Bounds on the spin states of two spin-1 ions joined by two ligands at 90°

The cluster has eight orbitals and 12 electrons, with model parameters in eV:
- ions A and B: orbitals d₁ and d₂ at ε = −4.4; U = 4, J = 0.8
- ligands L and M: orbitals x and y at ε = −8; U = 4, J = 0.8
Each atom has Σ εᵢnᵢ + U Σ nᵢ↑nᵢ↓, plus Kanamori's (U − 5J/2)nᵢnⱼ − 2J Sᵢ·Sⱼ + J(c†ᵢ↑c†ᵢ↓cⱼ↓cⱼ↑ + h.c.) for each pair of its orbitals. The hopping −t Σσ (c†ᵢσ cⱼσ + h.c.) has t = 1.06 for A(d₁)–L(x), A(d₁)–L(y), B(d₁)–L(y), A(d₁)–M(x), A(d₁)–M(y) and B(d₁)–M(y); t = −1.06 for B(d₁)–L(x) and B(d₁)–M(x); t = −0.1 for A(d₁)–B(d₁).

E(S) is this finite model's lowest energy with total spin S, measured from −46.4 eV, the rounded minimum without hopping. Which spin is lowest, and how much of the Hilbert space does a proof need?

Bounds are rounded outwards (lower ones down, upper ones up, after a tiny safety margin that can shift even round values). Unless stated otherwise, differences and percentages come from the printed numbers.

Write n(s) for an atom with n electrons and spin s. The atomic multiplets used below are
- A and B: 1(1/2) at −4.4; 2(1) at −7.2; 2(0) at −5.6 and −4; 3(1/2) at −5.2; 4(0) at −1.6
- L and M: 2(1) at −14.4; 2(0) at −12.8; 3(1/2) at −16; 4(0) at −16

Sort the states of spin S into classes by the multiplet on each atom, merging classes that differ by a symmetry of the bond pattern. If a state's parts have lengths xₖ, then ⟨H⟩ ≥ Σ fₖxₖ² − 2Σ τₖₗxₖxₗ, where fₖ is class k's atomic energy and τₖₗ, for l < k, is the norm of the hopping between two classes. So this comparison matrix's lowest eigenvalue bounds E(S) from below. H also conserves the parity of the electron count in each of {A(d₁), L(x), L(y), M(x), M(y), B(d₁)}, A(d₂) and B(d₂), so each parity sector can have its own matrix, and E(S) is at least the least of their bounds. Numerically a lowest state lies in (even, odd, odd) for S = 0 and 2 and (odd, odd, even) for S = 1. There the matrix has nine classes for S = 0, 21 classes for S = 1 and four classes for S = 2, of which the table lists the main ones. Hopping within a class lowers f by the amount shown.

class | A L M B | f | τ to earlier rows, S = 0 | τ to earlier rows, S = 1 | τ to earlier rows, S = 2 | x² at the bound, S = 1 | true weight
1 | 2(1) 4(0) 4(0) 2(1) | 0 | – | no such state | – | – | –
2 | 2(1) 4(0) 4(0) 2(0) | 1.6 | no such state | – | no such state | 0.095 | 0.206
3 | 3(1/2) 4(0) 3(1/2) 2(1) | 2 | 3.00 to 1, 0.0500 within | 2.12 to 2 | 3.00 to 1, 0.100 within | 0.353 | 0.411
4 | 2(0) 4(0) 4(0) 2(0) | 3.2 | – | no such state | no such state | – | –
5 | 2(1) 4(0) 4(0) 2(0) | 3.2 | no such state | 2.12 to 3 | no such state | 0.046 | 0.087
6 | 3(1/2) 4(0) 3(1/2) 2(0) | 3.6 | 0.0866 to 3, 3.00 to 4, 0.0500 within | 2.12 to 2, 0.0866 to 3, 0.0500 within | no such state | 0.097 | 0.075
7 | 3(1/2) 3(1/2) 3(1/2) 3(1/2) | 4 | 2.12 to 3, 2.12 to 6 | 2.12 to 3, 1.84 to 6 | 2.12 to 3 | 0.103 | 0.080
8 | 3(1/2) 4(0) 4(0) 1(1/2) | 4.8 | 0.173 to 1, 2.60 to 3, 0.100 to 4, 1.50 to 6 | 0.100 to 2, 2.60 to 3, 0.100 to 5, 1.50 to 6 | no such state | 0.076 | 0.0006
9 | 3(1/2) 4(0) 3(1/2) 2(0) | 5.2 | no such state | 0.0866 to 3, 2.12 to 5, 0.0500 to 6, 1.84 to 7, 1.50 to 8 | no such state | 0.038 | 0.030
10 | 3(1/2) 4(0) 2(1) 3(1/2) | 5.6 | 1.06 to 3, 1.84 to 6 | 1.50 to 3, 1.50 to 6, 1.30 to 9 | 2.12 to 3 | 0.034 | 0.038
11 | 4(0) 3(1/2) 3(1/2) 2(1) | 5.6 | no such state | 2.12 to 3, 0.100 to 7 | no such state | 0.039 | 0.036
12 | 3(1/2) 4(0) 2(0) 3(1/2) | 7.2 | 1.84 to 3, 1.06 to 6 | 1.30 to 3, 1.06 to 6, 0.750 to 9 | no such state | 0.015 | 0.008
13 | 4(0) 4(0) 3(1/2) 1(1/2) | 8.4 | no such state | 0.122 to 3, 0.0707 to 6, 2.12 to 8, 2.12 to 11 | no such state | 0.017 | 0.0002
14 | 4(0) 3(1/2) 2(1) 3(1/2) | 9.2 | no such state | 2.12 to 7, 1.50 to 10, 1.84 to 11 | no such state | 0.017 | 0.007
the rest | … | … | … | … | … | 0.070 | 0.021

With their entries unrounded, the whole matrices' lowest eigenvalues are at least −3.525, −4.706 and −2.676. Next, keep all states below a cut in f. Alone they give an upper bound. Keeping their coupling to the rest, whose own block is replaced by floors from its comparison matrix, gives a lower bound. For S = 1 the cuts keep 1, 37, 175, 291 and 364 of 378 states. The last row is a verified diagonalization, and the others took 1.6 s in all.

method | E(0) | E(1) | E(2)
classes by charge alone | ≥ −5.704 | ≥ −5.020 | ≥ −3.178
classes by multiplet | ≥ −5.270 | ≥ −5.923 | ≥ −3.178
classes by multiplet and parity | ≥ −3.765 | ≥ −4.706 | ≥ −2.676
cut at 1 eV | [−3.765, 0.001] | [−4.706, 0.001] | [−2.676, 0.001]
cut at 3 eV | [−3.765, −2.160] | [−4.706, −2.160] | [−2.636, −2.161]
cut at 6 eV | [−2.870, −2.483] | [−2.790, −2.543] | [−2.636, −2.635]
cut at 10 eV | [−2.615, −2.614] | [−2.675, −2.621] | [−2.636, −2.635]
cut at 16 eV | [−2.615, −2.614] | [−2.671, −2.670] | [−2.636, −2.635]
all states | [−2.6142, −2.6141] | [−2.6709, −2.6708] | [−2.6357, −2.6356]

For S = 1 the multiplet bound in the sector shown misses the last row's upper end by 2.0352 eV, or 76% of |E(1)|, which measures the gain from hopping. Making the true state's couplings between classes all negative accounts for <0.1% of the unrounded slack; that part is interference around loops of classes. Finer classes needn't help: for S = 1, splitting the charge classes by multiplet lowers the bound. The ground state is a triplet, and the quintet is 35.1 to 35.3 meV higher. Given its upper bound, the rows down to the cut at 10 eV already exclude the other spins shown.

With every hopping scaled, the bound by multiplet and parity and a numerical eigenvector give these brackets.

factor | E(0) | E(1) | E(2) | width/|E(1)|
0.25 | [−0.280, −0.261] | [−0.306, −0.261] | [−0.2644, −0.2616] | 17%
0.5 | [−1.058, −0.894] | [−1.283, −0.896] | [−0.913, −0.899] | 43%
1.5 | [−7.956, −6.409] | [−9.060, −5.563] | [−4.653, −4.585] | 63%
2 | [−12.506, −10.376] | [−13.546, −8.565] | [−6.704, −6.610] | 58%